Stretching zero-point energy of bromoacetaldehyde

Consider the 6 bonds of bromoacetaldehyde (SMILES O=CCBr), with the dihedral Br–C–C–O near 130°, leaving out all other motion: 1 is C–Br (1.963 Å, a = 1.56 Å⁻¹); 2 is C–C (1.515 Å, a = 1.91 Å⁻¹); 3 is C–O (1.202 Å, a = 2.21 Å⁻¹); 4 is C–H (1.097 Å, a = 1.93 Å⁻¹); 5 is C–H (1.100 Å, a = 1.95 Å⁻¹); 6 is C–H (1.120 Å, a = 1.98 Å⁻¹). With Δrᵢ a bond's extension and aᵢ its Morse parameter, let xᵢ = aᵢΔrᵢ ∈ ℝ, pᵢ = −i∂/∂xᵢ and yᵢ = 1 − exp(−xᵢ). Wilson's kinetic matrix and B3LYP/def2-SVP force constants, rounded and without couplings under 0.4%, give symmetric matrices g and f. In cm⁻¹, H = p·gp + y·fy, with

p·gp = 3.94p₁² + 10.2p₂² + 12p₃² + 67.5p₄² + 68.9p₅² + 71.1p₆² − 2.8p₁p₂ − 2.7p₁p₄ − 2.4p₁p₅ − 6.5(p₂p₃ + p₃p₆) − 3.6p₂p₄ − 3.7(p₂p₅ + p₄p₅) − 4.5p₂p₆,
y·fy = 27700y₁² + 28900y₂² + 73300y₃² + 37000y₄² + 35300y₅² + 30300y₆² + 3100y₁y₂ + 290y₁y₄ + 640y₁y₅ + 360y₁y₆ + 9900y₂y₃ + 370y₂y₄ + 960y₂y₅ + 1300y₂y₆ + 6300y₃y₆.

Bound its lowest eigenvalue E. All claims are about this model, not about experiment.

Bounds, including any figure marked "at least", are rounded outwards (lower ones down, upper ones up); within lower bounds, ε and d·η/2 are rounded up, and the bonds' energies down. The percentages below come from the printed numbers.

Uncoupled, each bond would be a Morse oscillator with energy √(gᵢᵢfᵢᵢ) − gᵢᵢ/4, in all 329.375 + 540.386 + 934.870 + 1563.473 + 1542.317 + 1449.989 = 6360.410. Since |2gᵢⱼpᵢpⱼ| ≤ ε(gᵢᵢpᵢ² + gⱼⱼpⱼ²) for ε = |gᵢⱼ|/√(gᵢᵢgⱼⱼ), and likewise for f, paying for the cross terms leaves the shares (0.623, 0.262, 0.594, 0.82, 0.829, 0.804) of the gᵢᵢ and (0.922, 0.793, 0.825, 0.989, 0.973, 0.904) of the fᵢᵢ. So E ≥ 249.76 + 246.8 + 654.76 + 1409.33 + 1386.37 + 1237.02 = 5184.04, and with one quantum in bond 2 the next level is at least 5673.66.

Completing a square with any vector field F(x) gives p·gp ≥ div F − F·g⁻¹F. Take F = N(y − η) for a matrix N with diagonal d, so that div F = Σdᵢ(1 − yᵢ), and put η = f⁻¹d/2. What remains is a quadratic form, and

E ≥ tr N − d·η/2 whenever f − Nᵀg⁻¹N ⪰ 0.

For N = diag(221.6, 329.3, 778.6, 1475.8, 1463.8, 1377.2) that matrix has the pivots 14300, 16000, 15200, 3280, 1730, 3.40, and E ≥ 5646.3 − 47.69. The choice N = √(gf) makes the matrix vanish. Its trace is half the sum of the harmonic frequencies 630.4, 1028.1, 1859.8, 2929.2, 3092.6, 3187.3, which before their rounding is at least 6363.65. It has d = (323.10, 517.03, 921.61, 1579.68, 1558.81, 1463.44) and η = (0.00493, 0.00683, 0.00482, 0.0213, 0.0219, 0.0235), whose unrounded values give d·η/2 ≤ 55.88.

From above, take the product of exp(−bᵢ(1 − mᵢ)xᵢ + bᵢyᵢ), with b = (83.85, 53.23, 78.16, 23.41, 22.63, 20.64) and means ⟨y⟩ = m = (0.00504, 0.00725, 0.0049, 0.0213, 0.0219, 0.0235). Its energy is 3152.82 (kinetic) + 3153.50 (variances) + 56.20 (m·fm). Ritz's method multiplies it by polynomials in y. Each distance below is to the best opposite bound, 6307.77 or 6307.97, relative to the anharmonic correction 55.88.

method | bound | distance | time
N diagonal | ≥ 5598.61 | 1270% | 30 ms
N on bonds that meet (24 entries) | ≥ 6296.1 | 21% | 40 ms
N full (36 entries) | ≥ 6307.77 | 0.36% | 20 ms
degree 0 (1 function) | ≤ 6362.6 | 98% | 40 ms
degree 2 (28 functions) | ≤ 6310.5 | 4.9% | 40 ms
degree 4 (210 functions) | ≤ 6308.10 | 0.59% | 60 ms
degree 6 (924 functions) | ≤ 6307.98 | 0.38% | 70 ms
degree 8 (3003 functions) | ≤ 6307.97 | 0.36% | 100 ms

Temple's inequality cannot start, since 5673.66 is 634 below the trial energy. So 6307.77 ≤ E ≤ 6307.97 for bromoacetaldehyde, and the uncoupled value is too high by at least 52.

Forcing some entries of N to zero, and maximizing its trace again, shows what the 5 kinds of pair with the largest |NᵢⱼNⱼᵢ| are worth; the loss is the fall in the lower bound. Couplings are relative to the geometric mean of the diagonal, and the correlation of the y's is the Ritz state's.

pairs | bonds | in g | in f | correlation | loss
(2,3) | C–C, C–O | −0.294 | 0.108 | −0.197 | 140
(1,2) | C–Br, C–C | −0.221 | 0.055 | −0.142 | 72
(2,6) | C–C, C–H | −0.084 | 0.022 | −0.044 | 54
(2,4) | C–C, C–H | −0.069 | 0.006 | −0.033 | 40
(4,5) | C–H, C–H | −0.027 | 0 | −0.014 | 42

For other masses, recalculate the full N, and the Ritz value at degree 8 with b and m adapted to the new g. A deuteron on bond 4 makes g₄₄ = 36.37 and 5893.16 ≤ E ≤ 5893.37. A deuteron on bond 5 makes g₅₅ = 37.12 and 5898.83 ≤ E ≤ 5899.04. A deuteron on bond 6 makes g₆₆ = 38.34 and 5920.55 ≤ E ≤ 5920.76. In this model deuterium therefore prefers bond 4 (C–H), by at least 5.4 cm⁻¹.

Gaps and ratios use the printed bounds unless stated. Intermediate decimals and uncertified values are each rounded from full precision. The final lower bound is that of the full N, kept to eight decimals.